Raising a lower bound one three-body moment at a time: 6 electrons in 5 orbitals of Mn(N)H⁺

Mn(N)H⁺, linear at the metal. Bond lengths in Å: Mn–N 1.56. We keep 6 electrons in 5 atom-centred combinations of ROHF/def2-SVP orbitals of the triplet, and freeze the other 26. They are 1 = dπ(Mn), 2 = dπ′(Mn), 3 = p(N), 4 = dδ(Mn), 5 = dδ′(Mn).

Let a_p and b_p remove an up and a down electron from orbital p, and E_pq = a_p†a_q + b_p†b_q. Then H = Σ h_pq E_pq + ½ Σ (pq|rs) (E_pq E_rs − δ_qr E_ps) is defined by these rounded integrals, with h_pq = h_qp and (pq|rs) = (qp|rs) = (rs|pq). Any others are set to zero. That can drop small repulsion integrals, apart from their mean field, which we add to h. With that and the rounding, this H is only a model of the active space. Energies are in millihartree.
h11 = −4044, h22 = −4078, h33 = −2664, h44 = −4178, h55 = −4196, h23 = −9
(11|11) = 759, (11|22) = 731, (11|33) = 360, (11|44) = 750, (11|55) = 758, (22|22) = 828, (22|33) = 339, (22|44) = 796, (22|55) = 795, (33|33) = 687, (33|44) = 321, (33|55) = 318, (44|44) = 889, (44|55) = 855, (55|55) = 900
(12|12) = 29, (13|13) = 4, (14|14) = 32, (15|15) = 31, (23|23) = 7, (24|24) = 31, (25|25) = 33, (34|34) = 2, (45|45) = 20
(11|23) = −23, (22|23) = −28, (33|23) = −2, (44|23) = −29, (55|23) = −29
(12|45) = 2, (14|25) = −15, (15|24) = 13, (25|35) = −2

E₀ is the lowest energy of this finite-basis H for N↑ = 4 up and N↓ = 2 down electrons. Write u_p = a_p†a_p and d_p = b_p†b_p for the occupations. ⟨H⟩ is linear in the moments, the expectation values of normal-ordered products, which make up the reduced density matrices (RDMs). As H is real, we can take the state to be real, so that a product and its adjoint have the same moment. Minimizing ⟨H⟩ over all values of the moments that meet a chosen set of necessary conditions is a semidefinite program, and gives a lower bound (the variational 2-RDM method, or bootstrap).

The N-representability conditions that we impose are:
- Sum rules: ⟨(N↑ − 4)X⟩ = ⟨(N↓ − 2)X⟩ = 0, where X is 1, a_p†a_q or b_p†b_q.
- Products of occupations have the moments of some probability distribution over determinants. Any other moment has the box bounds ±0.5.
- The square O†O has ⟨O†O⟩ ≥ 0 for every real combination O of the operators in a chosen basis, so that their moment matrix ⟨A†B⟩ is positive semidefinite. It has a block for each way of changing N↑ and N↓: a†a (with b†b and 1), a†b, b†a, aa, ba, bb, a†a†, a†b†, b†b†, a, b, a† and b†. Complete blocks give the P (pair), Q (hole pair) and G (particle–hole) conditions.

This H is small enough to diagonalize, so we do that first. To make a trial state, we take the main kets of the exact lowest state, and optimize and round their amplitudes. This trial state, which we don't normalize, gives an upper bound. In its kets, pq creates the singlet pair a_p†b_q† + a_q†b_p†, pp creates a_p†b_p†, and a lone p creates a_p†.
ψ = 100|11 23 4 5⟩ + 72|11 33 4 5⟩ + 27|11 22 4 5⟩ − 15|11 25 3 4⟩ + 14|11 24 3 5⟩ − 6|22 33 4 5⟩ − 5|33 44 1 2⟩ − 5|33 55 1 2⟩ + 4|22 44 1 3⟩ + 4|22 55 1 3⟩ + 3|44 55 1 3⟩
Its energy is U ≈ −14118.070, and its correlation energy, counted from the determinant of its most occupied natural orbitals, is 61. The orbitals hold 1.99, 0.80, 1.21, 1.00 and 1.00 electrons. By the gap we mean U minus the lower bound, and by a gain or loss a rise or fall of the lower bound.

Let T be a product that moves one or two electrons, and let Π project on a pattern of occupations of some spin orbitals that T leaves alone, its spectators. The Cauchy–Schwarz inequality gives |⟨ΠT⟩| ≤ √(⟨ΠT†T⟩⟨ΠTT†⟩), which is the condition from a 2×2 moment matrix. For T = a1†a2, say, T†T = u2(1 − u1) and TT† = u1(1 − u2). So the right side has the probabilities of the determinants that ΠT acts on and leads to, and our distribution gives both. With one spectator for a T that moves two electrons, or two for a T that moves one, the left sides for all the patterns share a single new three-body moment z: the average of T times the spectators' occupations. Each confines z to an interval, and if the intervals don't meet, the minimizer is ruled out.

We start with these operators in the basis:
Complete blocks: aa, ba, bb, a†a†, a†b†, b†b†
The bound is then −14135.45.

At each step we add one three-body moment with its inequalities. A candidate's conflict is the highest lower end of its intervals minus the lowest upper end, which is never positive in a true state. We work it out for every new moment whose patterns can all occur. Where it is positive, we shortlist the moments with the largest conflicts, the best by a cheap score that uses ψ, and a few at random. We try each candidate by solving again, and keep the best. Those that we show or work through are picked afterwards: the winner, and a random sample of the others. Choices are made before rounding, and ties or very near ties are broken arbitrarily. Gains, losses and computed bounds follow from the rounded gaps, so a very small gain or loss shows as zero. Moments, matrix entries, weights and other diagnostics are each rounded from unrounded values, so they can disagree in the last digits, or show as zero when small. Numbers are computed in floating point unless they are called proved. Proved bounds are rounded outwards, and the windows between them come from the printed numbers, as do percentages. By the minimizer we mean the optimal moments, taken near their analytic centre if they aren't unique.

Step 1. The gap is 17.38. We try 15 candidates, and show 7.
The off-diagonal moments that lower the minimizer's energy most, relative to ψ, are ⟨a1†b4†b1a4⟩ = −0.09 (0.00 in ψ; coefficient 64 in ⟨H⟩, counting every term with this moment), ⟨a1†b2†b1a2⟩ = −0.10 (0.00 in ψ; coefficient 58 in ⟨H⟩), ⟨a1†b5†b1a5⟩ = −0.09 (0.00 in ψ; coefficient 62 in ⟨H⟩) and ⟨d5b2†b3⟩ = 0.09 (0.00 in ψ; coefficient −54 in ⟨H⟩).
The minimizer's likeliest determinants have these probabilities (and in ψ): u1u2u4u5d1d3 0.27 (0.47), u1u3u4u5d1d2 0.25 (0.23), u1u3u4u5d3d5 0.11 (0.0000), u2u3u4u5d1d3 0.066 (0.0000), u1u2u3u5d3d4 0.061 (0.0000), u1u2u3u4d3d5 0.050 (0.0000), u1u2u3u4d2d5 0.044 (0.0000).
(a) Take T = a2†a3 and z = ⟨d1d3T⟩. The minimizer has ⟨T⟩ = 0.29 (0.42 in ψ; coefficient −18 in ⟨H⟩), ⟨d1T⟩ = 0.27 (0.42 in ψ; coefficient −46 in ⟨H⟩) and ⟨d3T⟩ = 0.22 (0.33 in ψ; coefficient −4 in ⟨H⟩).
For d1 = 1 and d3 = 1, |z| ≤ √(0 × 0.27) = 0.00.
For d1 = 1 and d3 = 0, |⟨d1T⟩ − z| ≤ √(0.25 × 0.018) = 0.07, so 0.20 ≤ z ≤ 0.34.
For d1 = 0 and d3 = 1, |⟨d3T⟩ − z| ≤ √(0.14 × 0.0028) = 0.02, so 0.20 ≤ z ≤ 0.24.
For d1 = 0 and d3 = 0, |⟨T⟩ − ⟨d1T⟩ − ⟨d3T⟩ + z| ≤ √(0 × 0) = 0.00, so 0.20 ≤ z ≤ 0.20.
The conflict is 0.20, and adding z gains 6.75.
(b) Take T = a2†b5†b1a4 and z = ⟨d2T⟩. The minimizer has ⟨T⟩ = −0.147 (−0.03 in ψ; coefficient 26 in ⟨H⟩).
For d2 = 1, |z| ≤ √(0.25 × 0) = 0.000.
For d2 = 0, |⟨T⟩ − z| ≤ √(0.0057 × 0.0046) = 0.005, so −0.152 ≤ z ≤ −0.142.
The conflict is 0.142, and adding z gains 2.34.
Other candidates:
T | spectators | conflict | gain
a2†a3 | d1, d2 | 0.16 | 5.56
a1†b2†b1a2 | d3 | 0.10 | 3.45
a1†b2†b1a2 | d4 | 0.10 | 3.45
a1†b2†b1a2 | d5 | 0.10 | 3.45
a2†b4†b1a5 | d2 | 0.16 | 3.13
We keep T = a2†a3 with spectators d1 and d3.

Step 2. The gap is 10.63. We try 16 candidates, and show 10.
(a) Take T = a2†b1†b5a4 and z = ⟨d4T⟩. The minimizer has ⟨T⟩ = −0.086 (0.00 in ψ; coefficient 26 in ⟨H⟩).
For d4 = 1, |z| ≤ √(0 × 0.023) = 0.000.
For d4 = 0, |⟨T⟩ − z| ≤ √(0.035 × 0.0000035) = 0.000, so −0.086 ≤ z ≤ −0.086.
The conflict is 0.086, and adding z gains 3.14.
(b) Take T = a1†b2†b5a4 and z = ⟨d4T⟩. The minimizer has ⟨T⟩ = 0.080 (0.00 in ψ; coefficient −30 in ⟨H⟩).
For d4 = 1, |z| ≤ √(0 × 0.039) = 0.000.
For d4 = 0, |⟨T⟩ − z| ≤ √(0 × 0.0000035) = 0.000, so 0.080 ≤ z ≤ 0.080.
The conflict is 0.080, and adding z gains 3.41.
Other candidates:
T | spectators | conflict | gain
a2†b1†b4a5 | d2 | 0.084 | 2.39
a2†b1†b4a5 | d3 | 0.084 | 2.93
a2†b1†b4a5 | d5 | 0.084 | 3.10
a2†b1†b5a4 | d3 | 0.086 | 3.08
a2†b4†b1a5 | d3 | 0.12 | 1.77
a2†b4†b1a5 | d5 | 0.17 | 2.68
a2†b5†b1a4 | d3 | 0.14 | 1.71
a2†b5†b1a4 | d4 | 0.17 | 2.47
We keep T = a1†b2†b5a4 with spectator d4.

Step 3. The gap is 7.22. We try 15 candidates, and show 7.
Off the diagonal, the energy is lowered most by ⟨b1†b2†b5b4⟩ = 0.09 (0.01 in ψ; coefficient −56 in ⟨H⟩), ⟨a2†b5†b2a5⟩ = −0.10 (−0.05 in ψ; coefficient 66 in ⟨H⟩), ⟨a2†b4†b1a5⟩ = 0.13 (0.03 in ψ; coefficient −30 in ⟨H⟩) and ⟨a2†b5†b1a4⟩ = −0.13 (−0.03 in ψ; coefficient 26 in ⟨H⟩).
(a) Take T = a2†b4†b1a5 and z = ⟨d5T⟩. The minimizer has ⟨T⟩ = 0.134 (0.03 in ψ; coefficient −30 in ⟨H⟩).
For d5 = 1, |z| ≤ √(0 × 0.016) = 0.000.
For d5 = 0, |⟨T⟩ − z| ≤ √(0.45 × 0) = 0.000, so 0.134 ≤ z ≤ 0.134.
The conflict is 0.134, and adding z gains 1.17.
(b) Take T = a3†b5†b1a4 and z = ⟨d4T⟩. The minimizer has ⟨T⟩ = 0.080 (0.03 in ψ; coefficient 0 in ⟨H⟩).
For d4 = 1, |z| ≤ √(0.00048 × 0.010) = 0.002.
For d4 = 0, |⟨T⟩ − z| ≤ √(0.40 × 0) = 0.000, so 0.080 ≤ z ≤ 0.080.
The conflict is 0.078, and adding z gains 0.15.
Other candidates:
T | spectators | conflict | gain
b1†b2†b5b4 | u5 | 0.032 | 0.12
a2†b4†b2a4 | d1 | 0.045 | 0.30
a1†b5†b4a3 | d2 | 0.011 | 0.01
a2†b5†b1a4 | d3 | 0.081 | 0.37
a2†b5†b2a5 | d1 | 0.027 | 0.18
We keep T = a2†b4†b1a5 with spectator d5.

Step 4. The gap is 6.05. We try 15 candidates, and show 11.
The minimizer's likeliest determinants have these probabilities (and in ψ): u1u2u4u5d1d3 0.39 (0.47), u1u3u4u5d1d2 0.25 (0.23), u1u3u4u5d1d3 0.22 (0.24), u1u2u4u5d1d2 0.031 (0.034), u1u2u3u5d4d5 0.024 (0.0000), u1u2u3u4d1d5 0.018 (0.010), u1u2u3u5d3d4 0.013 (0.0000).
(a) Take T = b1†b2†b5b4 and z = ⟨u2T⟩. The minimizer has ⟨T⟩ = 0.085 (0.01 in ψ; coefficient −56 in ⟨H⟩).
For u2 = 1, |z| ≤ √(0.0252 × 0.033) = 0.029.
For u2 = 0, |⟨T⟩ − z| ≤ √(0 × 0.25) = 0.000, so 0.085 ≤ z ≤ 0.085.
The conflict is 0.056, and adding z gains 0.95.
(b) Take T = a2†b5†b1a4 and z = ⟨d3T⟩. The minimizer has ⟨T⟩ = −0.122 (−0.03 in ψ; coefficient 26 in ⟨H⟩).
For d3 = 1, |z| ≤ √(0.22 × 0) = 0.000.
For d3 = 0, |⟨T⟩ − z| ≤ √(0.252 × 0.0237) = 0.077, so −0.199 ≤ z ≤ −0.045.
The conflict is 0.045, and adding z gains 0.14.
Other candidates:
T | spectators | conflict | gain
a2†a3 | d4, d5 | 0.041 | 0.01
a2†b1†b5a4 | d3 | 0.012 | 0.19
b1†b2†b5b4 | u4 | 0.057 | 0.39
a3†b3†b4a4 | d1 | 0.00036 | 0.01
b1†b3†b5b4 | u4 | 0.077 | 0.21
a1†b4†b5a2 | d1 | 0.024 | 0.25
a3†b4†b3a4 | d1 | 0.081 | 0.09
a2†b5†b1a4 | d4 | 0.12 | 0.72
a3†b5†b1a4 | d4 | 0.080 | 0.13
We keep T = b1†b2†b5b4 with spectator u2.

Step 5. The gap is 5.10. We try 15 candidates, and show 9.
Off the diagonal, the energy is lowered most by ⟨a2†b5†b2a5⟩ = −0.09 (−0.05 in ψ; coefficient 66 in ⟨H⟩), ⟨b1†b2†b5b4⟩ = 0.05 (0.01 in ψ; coefficient −56 in ⟨H⟩), ⟨a2†b5†b1a4⟩ = −0.12 (−0.03 in ψ; coefficient 26 in ⟨H⟩) and ⟨a2†b4†b2a4⟩ = −0.079 (−0.046 in ψ; coefficient 62 in ⟨H⟩).
Take T = a4†b1†b2a5 and z = ⟨d5T⟩. The minimizer has ⟨T⟩ = 0.041 (0.00 in ψ; coefficient 4 in ⟨H⟩).
For d5 = 1, |z| ≤ √(0 × 0.038) = 0.000.
For d5 = 0, |⟨T⟩ − z| ≤ √(0.011 × 0) = 0.000, so 0.041 ≤ z ≤ 0.041.
The conflict is 0.041, and adding z gains 0.77.
Other candidates:
T | spectators | conflict | gain
a2†a3 | d4, d5 | 0.037 | 0.14
a4†b1†b2a5 | d4 | 0.041 | 0.65
a2†b4†b2a4 | d3 | 0.035 | 0.29
a2†b5†b1a4 | d2 | 0.090 | 0.60
a2†b5†b1a4 | d3 | 0.088 | 0.53
a2†b5†b1a4 | d4 | 0.12 | 0.73
a3†b5†b1a4 | d3 | 0.070 | 0.11
a3†b5†b1a4 | d4 | 0.079 | 0.15
We keep T = a4†b1†b2a5 with spectator d5.

Step 6. The gap is 4.33. We try 15 candidates, and show 7.
(a) Take T = a2†b1†b5a4 and z = ⟨d2T⟩. The minimizer has ⟨T⟩ = −0.0160 (0.002 in ψ; coefficient 26 in ⟨H⟩).
For d2 = 1, |z| ≤ √(0 × 0.0023) = 0.0000.
For d2 = 0, |⟨T⟩ − z| ≤ √(0.0056 × 0) = 0.0000, so −0.0160 ≤ z ≤ −0.0160.
The conflict is 0.0160, and adding z gains 0.31.
(b) Take T = a2†b5†b1a4 and z = ⟨d4T⟩. The minimizer has ⟨T⟩ = −0.096 (−0.03 in ψ; coefficient 26 in ⟨H⟩).
For d4 = 1, |z| ≤ √(0 × 0.0020) = 0.000.
For d4 = 0, |⟨T⟩ − z| ≤ √(0.46 × 0.00286) = 0.036, so −0.132 ≤ z ≤ −0.060.
The conflict is 0.060, and adding z gains 0.37.
Other candidates:
T | spectators | conflict | gain
a2†b1†b5a4 | d4 | 0.016 | 0.30
a2†b4†b2a4 | d3 | 0.037 | 0.23
a3†b4†b3a4 | d1 | 0.065 | 0.09
a3†b5†b1a4 | d3 | 0.059 | 0.13
b1†b5†b4b3 | u5 | 0.011 | 0.05
We keep T = a2†b5†b1a4 with spectator d4.

Step 7. The gap is 3.96. We try 16 candidates, and show 9.
Off the diagonal, the energy is lowered most by ⟨b1†b2†b5b4⟩ = 0.05 (0.01 in ψ; coefficient −56 in ⟨H⟩), ⟨a2†b5†b2a5⟩ = −0.076 (−0.050 in ψ; coefficient 66 in ⟨H⟩), ⟨a1†b1†b2a2⟩ = −0.043 (−0.020 in ψ; coefficient 58 in ⟨H⟩) and ⟨a2†b4†b2a4⟩ = −0.064 (−0.046 in ψ; coefficient 62 in ⟨H⟩).
The minimizer's likeliest determinants have these probabilities (and in ψ): u1u2u4u5d1d3 0.42 (0.47), u1u3u4u5d1d2 0.24 (0.23), u1u3u4u5d1d3 0.23 (0.24), u1u2u4u5d1d2 0.028 (0.034), u1u2u3u4d1d5 0.022 (0.010), u1u2u3u5d3d4 0.0083 (0.0000), u1u2u3u4d2d4 0.0071 (0.0007).
(a) Take T = b2†b3 and z = ⟨u3d1T⟩. The minimizer has ⟨T⟩ = 0.3760 (0.365 in ψ; coefficient −18 in ⟨H⟩), ⟨u3T⟩ = 0.2588 (0.240 in ψ; coefficient −4 in ⟨H⟩) and ⟨d1T⟩ = 0.3589 (0.363 in ψ; coefficient −46 in ⟨H⟩).
For u3 = 1 and d1 = 1, |z| ≤ √(0.2275 × 0.2443) = 0.2358.
For u3 = 1 and d1 = 0, |⟨u3T⟩ − z| ≤ √(0.0208 × 0.01304) = 0.0165, so 0.2423 ≤ z ≤ 0.2753.
For u3 = 0 and d1 = 1, |⟨d1T⟩ − z| ≤ √(0.4182 × 0.02845) = 0.1091, so 0.2498 ≤ z ≤ 0.4680.
For u3 = 0 and d1 = 0, |⟨T⟩ − ⟨u3T⟩ − ⟨d1T⟩ + z| ≤ √(0.0018 × 0) = 0.0000, so 0.2417 ≤ z ≤ 0.2417.
The conflict is 0.0140, and adding z gains 0.20.
(b) Take T = a3†b4†b3a4 and z = ⟨d2T⟩. The minimizer has ⟨T⟩ = 0.067 (0.0651 in ψ; coefficient 4 in ⟨H⟩).
For d2 = 1, |z| ≤ √(0 × 0.00091) = 0.000.
For d2 = 0, |⟨T⟩ − z| ≤ √(0.42 × 0.00279) = 0.034, so 0.033 ≤ z ≤ 0.101.
The conflict is 0.033, and adding z gains 0.01.
Other candidates:
T | spectators | conflict | gain
a1†b1†b2a2 | d4 | 0.014 | 0.03
b2†b3 | u3, d5 | 0.014 | 0.18
a1†b4†b5a3 | d1 | 0.018 | 0.02
a2†b4†b2a4 | d3 | 0.032 | 0.08
a3†b4†b3a4 | d1 | 0.033 | 0.02
a3†b4†b3a4 | d5 | 0.028 | 0.02
a1†b5†b3a4 | d4 | 0.00080 | 0.00
We keep T = b2†b3 with spectators u3 and d1.

Step 8. The gap is 3.76. We try 17 candidates, and show 7.
(a) Take T = a1†b1†b2a3 and z = ⟨d3T⟩. The minimizer has ⟨T⟩ = 0.057 (0.028 in ψ; coefficient 0 in ⟨H⟩).
For d3 = 1, |z| ≤ √(0 × 0.42) = 0.000.
For d3 = 0, |⟨T⟩ − z| ≤ √(0 × 0) = 0.000, so 0.057 ≤ z ≤ 0.057.
The conflict is 0.057, and adding z gains 0.34.
(b) Take T = a2†b4†b2a4 and z = ⟨d3T⟩. The minimizer has ⟨T⟩ = −0.063 (−0.046 in ψ; coefficient 62 in ⟨H⟩).
For d3 = 1, |z| ≤ √(0.0034 × 0.0069) = 0.005.
For d3 = 0, |⟨T⟩ − z| ≤ √(0.239 × 0.0025) = 0.024, so −0.087 ≤ z ≤ −0.039.
The conflict is 0.034, and adding z gains 0.15.
Other candidates:
T | spectators | conflict | gain
a1†b1†b2a3 | d5 | 0.057 | 0.33
a1†b1†b3a2 | d5 | 0.043 | 0.17
a3†b4†b2a4 | d5 | 0.017 | 0.04
a3†b4†b3a4 | d1 | 0.040 | 0.06
a1†b5†b2a4 | d1 | 0.0042 | 0.07
We keep T = a1†b1†b2a3 with spectator d3.

Step 9. The gap is 3.42. We try 15 candidates, and show 8.
Off the diagonal, the energy is lowered most by ⟨b1†b2†b5b4⟩ = 0.042 (0.010 in ψ; coefficient −56 in ⟨H⟩), ⟨a2†b5†b2a5⟩ = −0.073 (−0.050 in ψ; coefficient 66 in ⟨H⟩), ⟨a2†b4†b2a4⟩ = −0.064 (−0.046 in ψ; coefficient 62 in ⟨H⟩) and ⟨a2†b4†b1a5⟩ = 0.07 (0.03 in ψ; coefficient −30 in ⟨H⟩).
(a) Take T = a2†b4†b2a4 and z = ⟨d1T⟩. The minimizer has ⟨T⟩ = −0.064 (−0.046 in ψ; coefficient 62 in ⟨H⟩).
For d1 = 1, |z| ≤ √(0.237 × 0.0043) = 0.032.
For d1 = 0, |⟨T⟩ − z| ≤ √(0 × 0.0077) = 0.000, so −0.064 ≤ z ≤ −0.064.
The conflict is 0.032, and adding z gains 0.24.
(b) Take T = a2†b5†b2a5 and z = ⟨d1T⟩. The minimizer has ⟨T⟩ = −0.0729 (−0.050 in ψ; coefficient 66 in ⟨H⟩).
For d1 = 1, |z| ≤ √(0.2370 × 0.01732) = 0.0641.
For d1 = 0, |⟨T⟩ − z| ≤ √(0 × 0.0043) = 0.0000, so −0.0729 ≤ z ≤ −0.0729.
The conflict is 0.0088, and adding z gains 0.06.
Other candidates:
T | spectators | conflict | gain
a2†b3†b4a4 | d5 | 0.0013 | 0.01
a1†b4†b1a4 | d2 | 0.0077 | 0.15
a1†b4†b5a3 | d2 | 0.018 | 0.02
a3†b4†b3a4 | d1 | 0.027 | 0.03
a3†b4†b3a4 | d5 | 0.020 | 0.02
a2†b5†b2a5 | d4 | 0.0060 | 0.02
We keep T = a2†b4†b2a4 with spectator d1.

Step 10. The gap is 3.18. We try 16 candidates, and show 10.
The minimizer's likeliest determinants have these probabilities (and in ψ): u1u2u4u5d1d3 0.43 (0.47), u1u3u4u5d1d2 0.24 (0.23), u1u3u4u5d1d3 0.23 (0.24), u1u2u4u5d1d2 0.033 (0.034), u1u2u3u5d1d4 0.015 (0.0091), u1u2u3u4d1d5 0.011 (0.010), u1u2u3u5d2d5 0.0074 (0.0007).
(a) Take T = b2†b3 and z = ⟨u1d5T⟩. The minimizer has ⟨T⟩ = 0.37012 (0.365 in ψ; coefficient −18 in ⟨H⟩), ⟨u1T⟩ = 0.36907 (0.365 in ψ; coefficient −46 in ⟨H⟩) and ⟨d5T⟩ = 0.00918 (0.001 in ψ; coefficient −54 in ⟨H⟩).
For u1 = 1 and d5 = 1, |z| ≤ √(0.00852 × 0.007765) = 0.00813.
For u1 = 1 and d5 = 0, |⟨u1T⟩ − z| ≤ √(0.6662 × 0.2786) = 0.43082, so −0.06175 ≤ z ≤ 0.79989.
For u1 = 0 and d5 = 1, |⟨d5T⟩ − z| ≤ √(0.0023 × 0) = 0.00000, so 0.00918 ≤ z ≤ 0.00918.
For u1 = 0 and d5 = 0, |⟨T⟩ − ⟨u1T⟩ − ⟨d5T⟩ + z| ≤ √(0.000000000029 × 0.00047) = 0.00000, so 0.00813 ≤ z ≤ 0.00813.
The conflict is 0.00105, and adding z gains 0.03.
(b) Take T = a2†b5†b2a5 and z = ⟨d1T⟩. The minimizer has ⟨T⟩ = −0.075 (−0.050 in ψ; coefficient 66 in ⟨H⟩).
For d1 = 1, |z| ≤ √(0.238 × 0.0106) = 0.050.
For d1 = 0, |⟨T⟩ − z| ≤ √(0 × 0.0058) = 0.000, so −0.075 ≤ z ≤ −0.075.
The conflict is 0.025, and adding z gains 0.59.
Other candidates:
T | spectators | conflict | gain
b2†b3 | u4, d5 | 0.011 | 0.20
a1†b3†b1a2 | d2 | 0.0011 | 0.01
a1†b5†b2a4 | d4 | 0.0091 | 0.22
a2†b5†b1a4 | d3 | 0.011 | 0.01
a2†b5†b2a5 | d3 | 0.025 | 0.48
a2†b5†b2a5 | d4 | 0.012 | 0.17
a3†b5†b2a5 | d1 | 0.025 | 0.13
a3†b5†b2a5 | d3 | 0.025 | 0.12
We keep T = a2†b5†b2a5 with spectator d1.

Step 11. The gap is 2.589. We try 17 candidates, and show 10.
Off the diagonal, the energy is lowered most by ⟨b1†b2†b5b4⟩ = 0.032 (0.010 in ψ; coefficient −56 in ⟨H⟩), ⟨a2†b5†b2a5⟩ = −0.066 (−0.050 in ψ; coefficient 66 in ⟨H⟩), ⟨a2†b4†b1a5⟩ = 0.060 (0.030 in ψ; coefficient −30 in ⟨H⟩) and ⟨a2†b5†b1a4⟩ = −0.056 (−0.030 in ψ; coefficient 26 in ⟨H⟩).
(a) Take T = b2†b3 and z = ⟨u5d4T⟩. The minimizer has ⟨T⟩ = 0.3672 (0.3652 in ψ; coefficient −18 in ⟨H⟩), ⟨u5T⟩ = 0.3562 (0.364 in ψ; coefficient −58 in ⟨H⟩) and ⟨d4T⟩ = 0.0040 (0.0009 in ψ; coefficient −58 in ⟨H⟩).
For u5 = 1 and d4 = 1, |z| ≤ √(0.00052 × 0.00014) = 0.0003.
For u5 = 1 and d4 = 0, |⟨u5T⟩ − z| ≤ √(0.6732 × 0.2784) = 0.4329, so −0.0767 ≤ z ≤ 0.7891.
For u5 = 0 and d4 = 1, |⟨d4T⟩ − z| ≤ √(0.00278 × 0.0048) = 0.0037, so 0.0003 ≤ z ≤ 0.0077.
For u5 = 0 and d4 = 0, |⟨T⟩ − ⟨u5T⟩ − ⟨d4T⟩ + z| ≤ √(0.0010 × 0) = 0.0000, so −0.0070 ≤ z ≤ −0.0070.
The conflict is 0.0073, and adding z gains 0.053.
(b) Take T = a1†b5†b4a2 and z = ⟨d1T⟩. The minimizer has ⟨T⟩ = −0.0134 (0.000 in ψ; coefficient 4 in ⟨H⟩).
For d1 = 1, |z| ≤ √(0 × 0.0000028) = 0.0000.
For d1 = 0, |⟨T⟩ − z| ≤ √(0 × 0.0017) = 0.0000, so −0.0134 ≤ z ≤ −0.0134.
The conflict is 0.0134, and adding z gains 0.163.
Other candidates:
T | spectators | conflict | gain
b2†b3 | u4, d5 | 0.0088 | 0.058
b2†b3 | u5, d5 | 0.0073 | 0.053
a1†b4†b2a5 | d5 | 0.0066 | 0.089
a1†b4†b5a2 | d1 | 0.012 | 0.081
a1†b4†b5a2 | d2 | 0.012 | 0.081
a1†b4†b5a3 | d2 | 0.013 | 0.020
a1†b4†b5a3 | d3 | 0.013 | 0.020
a1†b5†b4a2 | d3 | 0.013 | 0.163
We keep T = a1†b5†b4a2 with spectator d1.

With 11 three-body moments, the bound is −14120.496 and the gap is 2.426. We stop here to keep the program small. This is what each of the earlier moments is now worth:
T | spectators | gain when added | loss if removed now
a2†a3 | d1, d3 | 6.75 | 3.32
a1†b2†b5a4 | d4 | 3.41 | 0.58
a2†b4†b1a5 | d5 | 1.17 | 0.475
b1†b2†b5b4 | u2 | 0.95 | 0.238
a4†b1†b2a5 | d5 | 0.77 | 0.048
a2†b5†b1a4 | d4 | 0.37 | 0.145
b2†b3 | u3, d1 | 0.20 | 1.04
a1†b1†b2a3 | d3 | 0.34 | 0.406
a2†b4†b2a4 | d1 | 0.24 | 0.80
a2†b5†b2a5 | d1 | 0.59 | 0.546
For comparison, complete P, Q and G conditions with our distribution over determinants but none of these inequalities would leave a gap of 0.474. Adding the T1 and T2 conditions as well, ⟨O†O + OO†⟩ ≥ 0 for every cubic O, would leave 0.074.

The sum-of-squares certificate for the conditions that we chose, rounded to rational numbers and verified in exact arithmetic, proves E₀ ≥ −14120.497.

With the trial state, we have proved −14120.497 ≤ E₀ ≤ −14118.069, a window of 2.428, or 4.0% of ψ's correlation energy. Our earlier diagonalization gave E₀ ≈ −14118.143, so the lower bound is off by 2.354 and the upper by 0.074.